One electron on the bare nuclei of C₃H₇P (SMILES C/C=C\P)

The 11 nuclei of C₃H₇P are fixed by this idealized Z-matrix, in bohr and degrees:
C1
C2 C1 2.85
C3 C2 2.55 C1 129
P4 C3 3.5 C2 124 C1 0
H5 C1 2.05 C2 114 C3 0
H6 C1 2.05 C2 110 C3 120
H7 C1 2.05 C2 110 C3 −120
H8 C2 2.05 C1 114 H5 180
H9 C3 2.05 C2 118 C1 180
H10 P4 2.65 C3 99 C2 −150
H11 P4 2.65 C3 99 C2 −50
One nonrelativistic electron in ℝ³ has H = −½Δ − Σ Zᵢ/rᵢ in atomic units. We enclose the deepest levels of this ion, C₃H₇P³⁹⁺.

Bounds are rounded outwards (lower ones down, upper ones up). Percentages come from the printed numbers.

Near a nucleus Z, the other 10 attract by Φ + U₁ + U₂ + …, where the multipole Uₗ has the angular mean square (Mₗrˡ)²/(2l+1), so M₁ is the field. Its 1s level should be near e = −Z²/2 − Φ. Distances are shown rounded, but all sums use them unrounded.
P4: Φ = 6/6.34 + 6/5.36 + 6/3.5 + 1/5.49 + 2×1/7.71 + 1/7.21 + 1/4.82 + 2×1/2.65 ≈ 5.323, so e ≈ −117.823. The fields, 0.49 from C3, 0.21 from C2, 0.15 from C1, 0.14 from H10 and 6 more, combine to M₁ = 0.870; M₂ = 0.147 and M₃ = 0.061.

Cutting space into disjoint balls and their exterior, with Neumann conditions, lowers every level. For a nucleus alone in a ball of radius d, the slopes of hydrogen's regular s and p solutions at Zd give floors, in units of Z²: P (d = 1) has its first two levels above −0.501×225 and −0.126×225; C (d = 0.7) has no level under −0.522×36; H (d = 0.6) has no level under −2.557. In P4's ball the others attract by at most Σ Z/(distance − 1) ≈ 6/5.34 + 6/4.36 + 6/2.5 + 1/4.49 + 2×1/6.71 + 1/6.21 + 1/3.82 + 2×1/1.65, which rounds up to 7.1. The exterior's potential is harmonic, so it is lowest on some ball's surface. For each ball, here are that attraction, the floors under its first two levels, and the floor under the potential on its surface.
ball | others | first | second | surface
C1 | 9.9 | −28.7 | – | −18.5
C2 | 11.6 | −30.4 | – | −20.2
C3 | 12.2 | −31.0 | – | −20.8
P4 | 7.1 | −119.9 | −35.5 | −22.1
H11 (the worst H) | 12.3 | −14.9 | – | −14.0
So at most one level lies under ρ = −35.5, set by P4's second level, and the ground energy is at least −119.9, against −800 for the united atom. The balls tried give no ρ a full hartree above the 1s levels of C, so those aren't enclosed.

With that count, Temple's lower bound lies about σ²/(−35.5 − e) under the energy of a trial function with variance σ². A plain 1s has σ² ≈ M₁²/Z² + 9M₂²/2Z⁴ + 45M₃²/Z⁶. The factor 1 + Σ Uₗ(1/(lZ²) + r/((l+1)Z)), over l ≤ L, cancels those multipoles and gains about 9M₁²/4Z⁴ + 15M₂²/2Z⁶ + 525M₃²/8Z⁸.
P4: σ² ≈ 0.870²/225 + 0.147²/11250 + 0.061²/253125 ≈ 0.0034, and with every remainder bounded it is at most 0.0034, costing 0.0034/82.3 = 4.1×10⁻⁵. Polarizing gains 3.4×10⁻⁵ + 1.4×10⁻⁸ + 9.5×10⁻¹¹, and leaves σ² ≤ 2.1×10⁻⁶, 2.4×10⁻⁸, 8.3×10⁻⁹ for L = 1, 2, 3.

Temple's and Ritz's bounds take 0.1 s of interval arithmetic. The table has the level's enclosure without polarization, its widths before rounding as L grows, and the best enclosure.
level | near | L=0 | widths at L=1, 2, 3 | best | width/Φ
1 | P4 | [−117.823006, −117.822964] | 3×10⁻⁸, 3×10⁻¹⁰, 1×10⁻¹⁰ | [−117.822998200, −117.822998199] | 2×10⁻⁸%

To more digits P4's e is in [−117.8229646, −117.8229645], so level 1 lies between 3.35×10⁻⁵ and 3.37×10⁻⁵ below it. The balls' −119.9 was 1.8% too low.